Young-diagram inequalities for an SU(3) strip with four sites, one square, three pentagons and one pendant site per cell

For each n ∈ ℤ, the sites aₙ, bₙ, cₙ and dₙ have three states (colours), P swaps two sites, and

H = Σₙ [P(aₙ, bₙ) + P(aₙ, dₙ) + P(cₙ, aₙ₊₁) + P(cₙ, cₙ₊₁) + P(dₙ, dₙ₊₁) + P(dₙ, cₙ₊₁)].

Bound the ground-state energy per cell, e, in exact rationals.

Bounds and percentage ranges are rounded outwards (lower ends down, upper ends up), but values after ≈ are rounded to the nearest. The gap and percentages come from the printed bounds.

Averaged over n, let x = ⟨P(aₙ, bₙ)⟩, y = ⟨P(aₙ, dₙ) + P(cₙ, aₙ₊₁)⟩/2, z = ⟨P(cₙ, cₙ₊₁) + P(dₙ, dₙ₊₁)⟩/2 and u = ⟨P(dₙ, cₙ₊₁)⟩, so that e = x + 2y + 2z + u. A block here is two groups of sites, with one coupling inside each and one between them. The sum P(A) of all swaps in a group equals Σ(column − row) over the boxes of its Young diagram, which has at most three rows and is written by row lengths. The swaps across are P(A; B) = P(A ∪ B) − P(A) − P(B), and α⊗β → γ gives the diagrams of A, B and A ∪ B. A block's lowest level, averaged over its images under the lattice's symmetries, is a linear inequality on the means, and a linear program combines these.

Single bonds give x ≥ −1, y ≥ −1, z ≥ −1 and u ≥ −1, so e ≥ −1 − 2 − 2 − 1 = −6. Such blocks of three gain nothing in x, y, z and u alone.

Blocks of four sites:
- P(c₁, b₂, d₂; a₂) is least for [21]⊗[1] → [211], at −2 − 0 = −2, so x + 2y ≥ −2 (the last optimum had −3).
- P(c₁, a₃, c₃; c₂) is least for [21]⊗[1] → [211], at −2 − 0 = −2, so y + 2z ≥ −2 (was −3).
- P(d₁, c₃; c₂, d₂) is least for [11]⊗[2] → [211], at −2 + 1 − 1 = −2, tied with [2]⊗[11] → [211] and [2]⊗[2] → [22], so z + u ≥ −1 (was −2).
Then e = (1/4)x + (3/4)(x + 2y) + (1/2)(y + 2z) + (z + u) ≥ −1/4 − 3/2 − 1 − 1 = −15/4 = −3.75. An optimal point is x = −1, y = −1/2, z = −3/4, u = −1/4.

Blocks of five sites:
- P(c₁, d₁, a₃, c₃; c₂) is least for [22]⊗[1] → [221], at −2 − 0 = −2, tied with [31]⊗[1] → [311], so y + 2z + u ≥ −2 (was −9/4).
Then e = (1/2)x + (1/2)(x + 2y) + (y + 2z + u) ≥ −1/2 − 1 − 2 = −7/2 = −3.5. An optimal point is x = −1, y = −1/2, z = −1/2, u = −1/2. Such blocks of six gain nothing in x, y, z and u alone.

All two-group blocks of up to six among nine consecutive sites (ordered a₁, b₁, c₁, d₁, a₂, …), with 21 unknowns, stay at −7/2.

From above, take products of antisymmetrized blocks. A swap is −1 inside one, and between blocks its mean is the chance of equal colours. Periods of 1, 2 and 3 cells were searched.
- Single sites, repeated every two cells: give colour 1 to a₁, c₁, b₂, colour 2 to b₁, d₁, a₂ and colour 3 to c₂, d₂. Then x = 0, y = 0, z = 0 and u = 0, so e ≤ 0.
- Pairs, repeated every three cells: antisymmetrize a₁b₁ in colours {1, 2}, d₁d₂ in colours {1, 3}, a₂b₂ in colours {2, 3}, c₂c₃ in colours {2, 3} and a₃b₃ in colours {1, 3}; give colour 1 to c₁ and colour 2 to d₃. Then x = −1, y = (2×0 + 4×1/4)/6 = 1/6, z = (4×0 − 2×1)/6 = −1/3 and u = (2×1/4 + 0)/3 = 1/6, so e ≤ −7/6 ≈ −1.1667.
- Up to three sites, repeated every three cells: antisymmetrize a₁b₁d₁ in a singlet, c₁a₂b₂ in a singlet, c₂a₃b₃ in a singlet and d₂c₃d₃ in a singlet. Then x = −1, y = (−3×1 + 3×1/3)/6 = −1/3, z = (5×1/3 − 1)/6 = 1/9 and u = (2×1/3 − 1)/3 = −1/9, so e ≤ −14/9 ≈ −1.5556.

Numerically, weighted clusters of 9 sites certify e ≥ −3.284 (0.5 s for the best cluster tried), and a matrix-product state of bond dimension 32 certifies e ≤ −2.536 (5 s). The gap between the rational bounds −7/2 and −14/9 is 1.94, about 43% of the best upper bound's depth below the infinite-temperature energy of 2. By the numerical bounds, the rational lower bound's own error is 11 to 50% of that gap.

The matrix-product state has x = −0.949, y = −0.349, z = −0.366 and u = −0.157 (uncertified).

With coupling J on the u bonds, e = x + 2y + 2z + Ju. The inequalities above give:

J | optimal x, y, z, u | e ≥
0 to 1 | −1, −1/2, −3/4, 0 | −7/2
1 to 2 | −1, −1/2, −1/2, −1/2 | −3 − (1/2)J
2 to 4 | −1, −1/2, 0, −1 | −2 − J